Frustrating spins 1/2 on a triangle with a dangling site on each vertex

All 6 sites have spin s = 1/2. H = Σ J Sᵢ·Sⱼ over 6 bonds:
J = 2 on 1–2, 1–3
J = 1 on 1–4, 2–5, 3–6
J = x on 2–3
As x rises from 0, bound the first point x* at which the ground state's total spin changes.

Bounds are rounded outwards (lower ones down, upper ones up), and the intercepts and slopes of the states' lines are rounded up.

Write H = A + xB. For x ≤ 0, Lieb–Mattis applies to the sublattices {1,5,6} and {2,3,4}, of spins 3×1/2 = 3/2 and 3×1/2 = 3/2, so S = 0. Let E be the lowest energy with S = 0, and F that of the other 3 sectors. Certified diagonalization (<0.1 s) gives, at x = 0:
S | multiplets | energy ≥ | slope ⟨B⟩ ≤
0 | 5 | −3.130 | 0.173
1 | 9 | −2.810 | 0.223
2 | 5 | −1.832 | 0.251
3 | 1 | 1.749 | 0.251

Split B into solvable pieces:
  S₂·S₃ ≥ −(1/2)×(1/2 + 1) = −0.75
So B ≥ −0.75. By Weyl, F ≥ −2.81 − 0.75x while E's state at x = 0 gives E ≤ −3.129 + 0.173x, so x* ≥ 0.319/0.923 ≥ 0.345.

E and F are concave, so they lie above their chords and below their states' lines ⟨A⟩ + x⟨B⟩. The spin holds while one of E's lines is under F's chords, and has changed once one of F's lines is under E's chords.
x = 2: E ≥ −3.053 with line −2.636 − 0.208x, and F ≥ −2.458 (S = 1) with line −1.361 − 0.547x.
  [0, 2] is safe: at worst, at 0, −3.129 < −2.810.

So S = 0 for every x up to 2, and x* is larger, if it exists. Classical spins start to cant near 1.00. Further diagonalization finds a ground state with S = 0 at x = 3, 5 and 10.